Five s and d bosons between the U(5) and O(6) limits: the lowest L = 0 level

In the interacting boson model of a nucleus, five bosons occupy one s and five d states. With n_d the number of d bosons, d̃_m = (−1)^m d_(−m) and T_k = [d† × d̃] coupled to rank k,
H = 10 n_d − Q·Q + n_d², Q = d†s + s†d̃,
in units of the quadrupole strength. Bound E, the lowest energy with angular momentum L = 0.

After allowing for any numerical error, bounds are rounded outwards (lower ones down, upper ones up), and gaps come from the printed numbers. In the pair matrices, diagonal elements are rounded down, and the others away from zero.

Q is a generator of O(6), and Q·Q = σ(σ + 4) − τ(τ + 3) in the labels of O(6) and O(5). So at L = 0, H = f − σ(σ + 4), with f = 10 n_d + n_d² + τ(τ + 3), and E is at least the sum of the parts' minima. This L allows τ = 0, 3 with n_d = τ, τ + 2, …, and f is least at n_d = 0, τ = 0. With σ ≤ 5, E ≥ 0 − 45 ≥ −45.00. The two parts both conserve τ, and together are tridiagonal in n_d, since σ(σ + 4) = 5·9 − P†P with P = d̃·d̃ − s². At τ = 0 the diagonal is (−25, −5, 39) and the off-diagonal −(√200, √168), with no eigenvalue below −32.85. Next, τ = 3 has none below 13.22. So E ≥ −32.85, which is sharp up to rounding, as these matrices are all of H.

H is also a sum over 10 pairs, once one-body terms are shared among 4 partners. On the pair states (s², d²) of spin 0, (sd, d²) of spin 2 and d² of spin 4, the pair Hamiltonian, rounded so that its lowest eigenvalues can only fall, is [−2.5, −4.4722; −4.4722, 7], [−0.75, 0; 0, 7] and 7, with lowest eigenvalues ≥ −4.2741, −0.75 and 7. So E ≥ 10·(−4.2741) ≥ −42.75. Fixing ⟨L·L⟩ = 0 gives −35.44. That optimum is no state, since its unrounded moments give ⟨T₃·T₃⟩ ≈ −0.68.

Squares of one-body operators can't be negative, so they can be subtracted from H first, as can any multiple of L·L, which vanishes in this sector. The best choice, rounded, is 5.04 T₃·T₃ + 0.514 L·L. The pair matrices become [−2.5, −4.4722; −4.4722, 22.21], [−3.285, 0; 0, −3.05] and −3.19, with lowest eigenvalues ≥ −3.2846, −3.285 and −3.19. So E ≥ 10·(−3.285) ≥ −32.85. Unrounded, the bound is −32.85. Reoptimized, it falls to −33.13 without T₃·T₃, while any other one kind can be left out to these digits.

The lowest L = 0 states of the three symmetry limits, and diagonalization (30 states), give upper bounds. The relaxations' moments are uncertified.
source | bound on E | ⟨n_d⟩ | ⟨n_d²⟩ | ⟨Q·Q⟩
U(5) vibrator | ≤ −24.99 | 0 | 0 | 25.00
O(6) γ-soft rotor | ≤ −23.99 | 1.67 | 4.33 | 45.00
SU(3) rotor | ≤ 3.36 | 2.96 | 10.16 | 36.43
diagonalization | ≤ −32.84 | 0.50 | 1.06 | 38.87
with squares (40 ms) | ≥ −32.85 | 0.51 | 1.01 | 38.92
pairs and L·L (30 ms) | ≥ −35.44 | 0.45 | 2.25 | 42.19
So −32.85 ≤ E ≤ −32.84. Relative to the quadrupole energy 38.87, the gaps are 31% for the separate Casimirs, 6.7% for pairs with ⟨L·L⟩ fixed and 0.026% with squares.

Two lower bounds and the upper bound, for even L up to 8:
L | tridiagonal | with squares | E ≤
0 | −32.85 | −32.85 | −32.84
2 | −22.68 | −27.73 | −22.67
4 | −7.34 | −15.14 | −7.33
6 | 13.22 | 4.85 | 13.23
8 | 39.00 | 33.57 | 39.01
E(2) − E(0) lies between 10.16 and 10.18, and the ratio [E(4) − E(0)]/[E(2) − E(0)] between 2.50 and 2.52, which excludes a harmonic vibrator's 2 and a rigid rotor's 10/3.